A ladder of bounds on the lowest ¹Σ⁺, ³Σ⁺ and ³Π levels of two electrons on three charges 5/4 (line with spacings R and 2R, R = 1.25 bohr)

Two electrons move in the continuum around fixed point charges: X(1), X(2) and X(3) lie on a line in that order, with spacings R and 2R, where R = 1.25. In atomic units Ĥ = h₁ + h₂ + 1/r₁₂, with h = −∇²/2 − (5/4)/r_X(1) − (5/4)/r_X(2) − (5/4)/r_X(3). Energies omit the Coulomb energy among the centres, (25/16)/1.25 + (25/16)/2.5 + (25/16)/3.75 ≈ 2.292. The point group is C∞v, of whose rotations about the z axis only multiples of 45° are used to sort the states. In each of the sectors ¹Σ⁺ (totally symmetric), ³Σ⁺ and ³Π (transforming like x), the levels are E₀ ≤ E₁ ≤ …, with each multiplet counted once. Enclose E₀.

Bounds are rounded outwards (lower ones and ρ down, upper ones up). Percentage gaps come from the printed numbers.

The simplest bound unites the centres. With the hydrogen-like g_A = −∇²/2 − 3.75/r_A, h = (1/3)g_X(1) + (1/3)g_X(2) + (1/3)g_X(3), so dropping the repulsion and filling each g's shells gives at least −14.0625 for singlets (1s²) and −8.7890625 for triplets (1s 2s). The states of h below −0.314 are counted by the eigenvalues above 1 of its Birman–Schwinger kernel. Expanding that in 1518 Sturmians, with a bound on the rest, shows that eigenvalue number 32 is at most 0.975, so there are only 31: 11×σ + 6×π + 3×δ + φ. Gaussian orbitals |i⟩ approximate those, and 5×σ + 3×π + δ more allow for correlation. Bounds on their residuals prove h ≥ Σ eᵢ|i⟩⟨i| − 0.314(1 − P), where P projects on all 44. These are the main ones used below, with their radius about the centre of charge, their mean inverse distance from each kind of centre (which shows where they sit) and their e:

orbital | √⟨r²⟩ | ⟨1/r_X(1)⟩ | ⟨1/r_X(2)⟩ | ⟨1/r_X(3)⟩ | e
1σ | 1.42 | 1.11 | 1.29 | 0.35 | −2.3406
2σ | 2.13 | 0.50 | 0.52 | 1.06 | −1.6601
3σ | 2.24 | 0.81 | 0.80 | 0.62 | −1.2887
1π | 2.37 | 0.49 | 0.55 | 0.34 | −1.0882
4σ | 3.2 | 0.43 | 0.45 | 0.34 | −0.8843
2π | 3.3 | 0.35 | 0.36 | 0.40 | −0.7603
5σ | 4.2 | 0.28 | 0.30 | 0.37 | −0.6994
3π | 4.9 | 0.27 | 0.30 | 0.22 | −0.5700
4π | 4.7 | 0.26 | 0.25 | 0.27 | −0.4700

¹Σ⁺ has 16·17/2 (σ⊗σ) + 9·10/2 (π⊗π) + 4·5/2 (δ⊗δ) + 1·2/2 (φ⊗φ) = 192 configurations. ³Σ⁺ has 16·15/2 (σ⊗σ) + 9·8/2 (π⊗π) + 4·3/2 (δ⊗δ) = 162 configurations. ³Π has 16·9 (σ⊗π) + 9·4 (π⊗δ) + 4·1 (δ⊗φ) = 184 configurations. Without repulsion a configuration has its bare energy, the sum of its e. A state with an electron outside P is only known to lie above −2.3406 − 0.314 = −2.6546, a ceiling on every bound from these orbitals. Bazley's projection restores part of the repulsion: by Cauchy–Schwarz, 1/r₁₂ is at least the operator that is (Q r₁₂ Q)⁻¹ on a set Q of configurations and 0 elsewhere, so that replacement lowers every level.

Alone in Q, a configuration is lifted by 1/⟨r₁₂⟩, which is less than its true ⟨1/r₁₂⟩, while the others stay at their bare energies. The lowest few are:

sector | configuration | bare | ⟨r₁₂⟩ | bare + 1/⟨r₁₂⟩ | ⟨1/r₁₂⟩
¹Σ⁺ | (1σ)² | −2.3406 − 2.3406 = −4.6812 | 1.449 | −3.99 | 0.917
¹Σ⁺ | 1σ 2σ | −2.3406 − 1.6601 = −4.0007 | 2.554 | −3.61 | 0.530
¹Σ⁺ | 1σ 3σ | −2.3406 − 1.2887 = −3.6293 | 2.101 | −3.15 | 0.755
¹Σ⁺ | (2σ)² | −1.6601 − 1.6601 = −3.3202 | 2.208 | −2.87 | 0.666
³Σ⁺ | 1σ 2σ | −2.3406 − 1.6601 = −4.0007 | 2.885 | −3.65 | 0.399
³Σ⁺ | 1σ 3σ | −2.3406 − 1.2887 = −3.6293 | 2.431 | −3.22 | 0.498
³Σ⁺ | 1σ 4σ | −2.3406 − 0.8843 = −3.2249 | 3.133 | −2.91 | 0.369
³Σ⁺ | 1σ 5σ | −2.3406 − 0.6994 = −3.0400 | 4.410 | −2.81 | 0.272
³Π | 1σ 1π | −2.3406 − 1.0882 = −3.4288 | 2.552 | −3.04 | 0.462
³Π | 1σ 2π | −2.3406 − 0.7603 = −3.1009 | 3.480 | −2.81 | 0.341
³Π | 1σ 3π | −2.3406 − 0.5700 = −2.9106 | 4.615 | −2.69 | 0.270
³Π | 1σ 4π | −2.3406 − 0.4700 = −2.8106 | 4.704 | −2.60 | 0.251

With Q made of all configurations of the lowest orbitals (19 s in all), each sector's first two levels are bounded as follows:

orbitals | size of Q in ¹Σ⁺ | E₀ ≥ | E₁ ≥ | size of Q in ³Σ⁺ | E₀ ≥ | E₁ ≥ | size of Q in ³Π | E₀ ≥ | E₁ ≥
1 | 1 | −4.0007 | −3.9909 | 0 | −4.0007 | −3.6293 | 0 | −3.4288 | −3.1009
2 | 3 | −3.9876 | −3.6293 | 1 | −3.6542 | −3.6293 | 0 | −3.4288 | −3.1009
3 | 6 | −3.9741 | −3.5886 | 3 | −3.6435 | −3.2249 | 0 | −3.4288 | −3.1009
5 | 7 | −3.9695 | −3.5886 | 3 | −3.6435 | −3.2249 | 3 | −3.1009 | −3.0358
8 | 13 | −3.9582 | −3.5841 | 7 | −3.6423 | −3.1884 | 8 | −3.0313 | −2.9106
12 | 25 | −3.9548 | −3.5782 | 16 | −3.6387 | −3.1809 | 14 | −3.0299 | −2.9106
18 | 47 | −3.9507 | −3.5768 | 34 | −3.6381 | −3.1776 | 36 | −3.0245 | −2.7994
31 | 94 | −3.9482 | −3.5745 | 73 | −3.6368 | −3.1747 | 87 | −3.0224 | −2.7967
37 | 134 | −3.9312 | −3.5632 | 109 | −3.6332 | −3.1675 | 131 | −3.0200 | −2.7916
44 | 192 | −3.9130 | −3.5591 | 162 | −3.6316 | −3.1542 | 184 | −3.0128 | −2.7902

For a normalized ψ of K symmetrized correlated Gaussians, λ = ⟨Ĥ⟩ is an upper bound and r = (Ĥ − λ)ψ is the residual. If λ < ρ ≤ E₁, then (Ĥ − E₀)(Ĥ − ρ) ≥ 0, which gives Temple's E₀ ≥ λ − ‖r‖²/(ρ − λ). Even with half its kinetic energy, h is certified to stay above −3.4. So with T the electrons' kinetic energy and any s > 0, Ĥ + c ≥ (T + s)/2 for c = 6.8 + s/2. Dividing the product by Ĥ + c discounts the residual's short wavelengths, and gives the weighted bound E₀ ≥ λ − μ(ρ + c)/(ρ − λ) for a certified μ ≥ 2⟨r|(T + s)⁻¹|r⟩. Both norms are rounded up far enough to cover the rounding of λ.

¹Σ⁺ has ρ = −3.56, s = 1 and c = 7.3:

K | λ | ‖r‖² | μ | Temple's bound | weighted bound | seconds
4 | −3.808 | 1.68 | 0.114 | −10.59 | −5.528 | 0.1
8 | −3.852 | 1.31 | 0.0508 | −8.34 | −4.503 | 0.2
16 | −3.874 | 0.972 | 0.0181 | −6.97 | −4.090 | 0.5
32 | −3.8807 | 0.482 | 0.00362 | −5.39 | −3.9230 | 1.0
64 | −3.88202 | 0.198 | 0.000469 | −4.497 | −3.88747 | 2.7
128 | −3.882181 | 0.0770 | 4.38×10⁻⁵ | −4.122 | −3.882690 | 8.1
256 | −3.8821963 | 0.0300 | 4.05×10⁻⁶ | −3.9754 | −3.8822434 | 28

In the last row ρ − λ = 0.3221963, so the weighted bound subtracts 4.05×10⁻⁶·3.74/0.3221963 ≤ 0.0000471.

³Σ⁺ has ρ = −3.155, s = 2 and c = 7.8:

K | λ | ‖r‖² | μ | Temple's bound | weighted bound | seconds
4 | −3.561 | 1.84 | 0.103 | −8.10 | −4.740 | 0.08
8 | −3.604 | 1.26 | 0.0400 | −6.42 | −4.018 | 0.2
16 | −3.621 | 0.829 | 0.0127 | −5.40 | −3.748 | 0.4
32 | −3.6263 | 0.425 | 0.00261 | −4.529 | −3.6521 | 0.8
64 | −3.62741 | 0.197 | 0.000301 | −4.045 | −3.63037 | 2.2
128 | −3.627528 | 0.0680 | 2.67×10⁻⁵ | −3.772 | −3.627791 | 7.3
256 | −3.6275381 | 0.0249 | 2.73×10⁻⁶ | −3.6803 | −3.6275650 | 28

In the last row ρ − λ = 0.4725381, so the weighted bound subtracts 2.73×10⁻⁶·4.645/0.4725381 ≤ 0.0000269.

³Π has ρ = −2.791, s = 2 and c = 7.8 (its Gaussians also reach ³Φ, which Bazley's bound puts above −2.6546):

K | λ | ‖r‖² | μ | Temple's bound | weighted bound | seconds
4 | −2.963 | 1.10 | 0.0671 | −9.36 | −4.918 | 0.1
8 | −2.994 | 0.692 | 0.0211 | −6.41 | −3.515 | 0.3
16 | −3.0041 | 0.437 | 0.00800 | −5.06 | −3.1922 | 0.7
32 | −3.0076 | 0.235 | 0.00172 | −4.10 | −3.0474 | 1.6
64 | −3.00840 | 0.118 | 0.000312 | −3.552 | −3.01559 | 4.1
128 | −3.00852 | 0.0461 | 5.82×10⁻⁵ | −3.221 | −3.00987 | 12
256 | −3.008542 | 0.0324 | 1.33×10⁻⁵ | −3.158 | −3.008849 | 45

In the last row ρ − λ = 0.217542, so the weighted bound subtracts 1.33×10⁻⁵·5.009/0.217542 ≤ 0.000307.

Here are the lower bounds together. In brackets is each one's gap to the best upper bound, relative to the ionization energy (the ion's ground energy, from a separate trial function, less this level's upper bound: −2.339 + 3.882 = 1.543 for ¹Σ⁺, −2.339 + 3.627 = 1.288 for ³Σ⁺, −2.339 + 3.008 = 0.669 for ³Π).

method | ¹Σ⁺ | ³Σ⁺ | ³Π
united centres | −14.063 (660%) | −8.79 (401%) | −8.79 (864%)
bare | −4.6812 (52%) | −4.0007 (29%) | −3.4288 (63%)
Bazley, one configuration | −4.0007 (7.7%) | −3.6542 (2.1%) | −3.1009 (14%)
Bazley, 44 orbitals | −3.9130 (2.0%) | −3.6316 (0.32%) | −3.0128 (0.64%)
Temple | −3.9754 (6.0%) | −3.6803 (4.1%) | −3.158 (22%)
weighted | −3.8822434 (0.0031%) | −3.6275650 (0.0021%) | −3.008849 (0.046%)
E₀ ∈ | [−3.8822434, −3.8821963] | [−3.6275650, −3.6275381] | [−3.008849, −3.008542]

³Σ⁺ − ¹Σ⁺ is in [0.2546313, 0.2547053], and the first row whose bound on ³Σ⁺ proves that order is "Bazley, one configuration". ³Π − ¹Σ⁺ is in [0.8733473, 0.8737014], and the first row whose bound on ³Π proves that order is "bare". Adding at most 2.292 for the centres puts ¹Σ⁺ below −1.590, at least 0.027 below separated centres with one 1s electron on a charge 5/4 and one 1s electron on another charge 5/4 (−25/32 − 25/32 = −1.5625), which is not the only way to break up. Adding at least 2.291 for the centres puts ³Σ⁺ above −1.337, at least 0.225 above separated centres with one 1s electron on a charge 5/4 and one 1s electron on another charge 5/4. The lowest triplet is ³Σ⁺, as the same methods give ³Π ≥ −3.008849, ³Δ ≥ −2.7026 and at least −2.6546 in every other sector. The last trial functions have these means, which are not bounds (Σ runs over the electrons, and equivalent centres are averaged):

state | kinetic energy | r₁₂ | 1/r₁₂ | Σ1/r_X(1) | Σ1/r_X(2) | Σ1/r_X(3)
¹Σ⁺ | 1.750 | 1.96 | 0.670 | 1.966 | 2.229 | 0.846
³Σ⁺ | 1.967 | 3.21 | 0.348 | 1.556 | 1.666 | 1.532
³Π | 1.496 | 3.12 | 0.376 | 1.502 | 1.693 | 0.709